Consistent marginals for the spin-½ XXZ J₁–J₃ chain with a field along x

Each site n ∈ ℤ has a spin Sₙ of length ½ (ħ = 1), and

H = Σₙ [SˣₙSˣₙ₊₁ + SʸₙSʸₙ₊₁ + 3 SᶻₙSᶻₙ₊₁ + 2 (SˣₙSˣₙ₊₃ + SʸₙSʸₙ₊₃) + 6 SᶻₙSᶻₙ₊₃ − Sˣₙ].

Bound the ground-state energy per site, e, by requiring a cluster's density matrix to look translation invariant.

Gaps and percentages come from the printed, rounded numbers, unless stated otherwise.

On S₁…S₄, sharing each term equally among its copies gives

K = (1/3) (Sˣ₁Sˣ₂ + Sʸ₁Sʸ₂ + Sˣ₂Sˣ₃ + Sʸ₂Sʸ₃ + Sˣ₃Sˣ₄ + Sʸ₃Sʸ₄) + Sᶻ₁Sᶻ₂ + Sᶻ₂Sᶻ₃ + Sᶻ₃Sᶻ₄ + 2 (Sˣ₁Sˣ₄ + Sʸ₁Sʸ₄) + 6 Sᶻ₁Sᶻ₄ − (1/4) (Sˣ₁ + Sˣ₂ + Sˣ₃ + Sˣ₄),

whose translates add up to H. The lowest of the 16 levels of K is −3.0383. So e ≥ −3.039 (bounds are verified and rounded outwards). Averaged over translations, the true state has the same reduced density matrix (marginal) on S₁S₂S₃ and S₂S₃S₄, and minimizing ⟨K⟩ under that condition raises the bound to −2.728. To see what matters, each row below requires one more operator to have the same mean on all its copies in the cluster. Each was picked for its gain and simplicity, from up to 13 tried at that step.

operator | copies' means in the previous optimal density matrix | e ≥ | part of the full gain so far | lost if only this row is dropped (from unrounded values)
SᶻₙSᶻₙ₊₁ | −0.10, −0.25, −0.10 | −2.855 | 59% | 53%
Sˣₙ | 0.01, 0.21, 0.21, 0.01 | −2.809 | 74% | 38%
SˣₙSˣₙ₊₁ + SʸₙSʸₙ₊₁ | −0.08, −0.28, −0.08 | −2.732 | 99% | 25%

The multipliers of these conditions add terms that cancel between translates. Rounded, they give the certificate

K′ = 0.55 (Sˣ₁Sˣ₂ + Sʸ₁Sʸ₂) − 0.1 (Sˣ₂Sˣ₃ + Sʸ₂Sʸ₃) + 0.55 (Sˣ₃Sˣ₄ + Sʸ₃Sʸ₄) + 1.95 Sᶻ₁Sᶻ₂ − 0.9 Sᶻ₂Sᶻ₃ + 1.95 Sᶻ₃Sᶻ₄ + 2 (Sˣ₁Sˣ₄ + Sʸ₁Sʸ₄) + 6 Sᶻ₁Sᶻ₄ − 0.5 Sˣ₁ − 0.5 Sˣ₄.

The lowest of the 16 levels of K′ is −2.7462. So e ≥ −2.747. The last row's −2.732 uses the multipliers before rounding, and the full −2.728 uses all the conditions, in separate certificates.

Matrix-product states of bond dimension χ give e ≤ −2.308 (χ = 2), −2.364 (χ = 4), −2.3678 (χ = 8) and −2.3679 (χ = 16 to 32). The best product state found has −2.2708, so the correlation energy is about 0.0971. The table's three lower bounds impose no condition, equal means for the terms of H, and equal marginals. The gap from the third to −2.3679 is given relative to the correlation energy.

cluster | states | no condition | terms of H | marginals | gap | time
S₁…S₄ | 16 | −3.039 | −2.732 | −2.728 | 371% | 0.4 s
S₁…S₅ | 32 | −2.796 | −2.713 | −2.710 | 352% | 0.04 s
S₁…S₆ | 64 | −2.717 | −2.710 | −2.710 | 352% | 0.1 s
S₁…S₇ | 128 | −2.523 | −2.425 | −2.3776 | 10% | 3 s

Hence −2.3776 ≤ e ≤ −2.3679. The lower bound comes from the marginals on S₁…S₇, by a separate certificate that is not printed. On S₁…S₇, operators outside H close 83% of the gap left at −2.425.

uncertified mean | optimum on 4 spins | on 7 | trial state
SˣₙSˣₙ₊₁ + SʸₙSʸₙ₊₁ | −0.090 | −0.040 | −0.033
SᶻₙSᶻₙ₊₁ | −0.146 | −0.231 | −0.234
SˣₙSˣₙ₊₃ + SʸₙSʸₙ₊₃ | −0.370 | −0.090 | −0.080
SᶻₙSᶻₙ₊₃ | −0.242 | −0.237 | −0.239
Sˣₙ | 0.011 | 0.043 | 0.036

The optimum has entropy 1.63 bits on S₁…S₄ but 2.32 on S₁S₂S₃, a drop that no translation-invariant state can have. On S₁…S₇ the drop is 0.99 bits.

With coefficient g on O = Sˣₙ, equal marginals within S₁…S₆ and freshly optimized trial states with χ ≤ 16 give:

g | e ≥ | e ≤ | product state | gap | ⟨O⟩ at the optimum | in the trial state
−0.25 | −2.707 | −2.350 | −2.251 | 361% | 0.002 | 0.009
−0.5 | −2.708 | −2.354 | −2.255 | 358% | 0.003 | 0.018
−1 | −2.710 | −2.3679 | −2.2708 | 352% | 0.006 | 0.036
−1.5 | −2.714 | −2.390 | −2.297 | 348% | 0.010 | 0.055
−2 | −2.721 | −2.422 | −2.333 | 336% | 0.015 | 0.073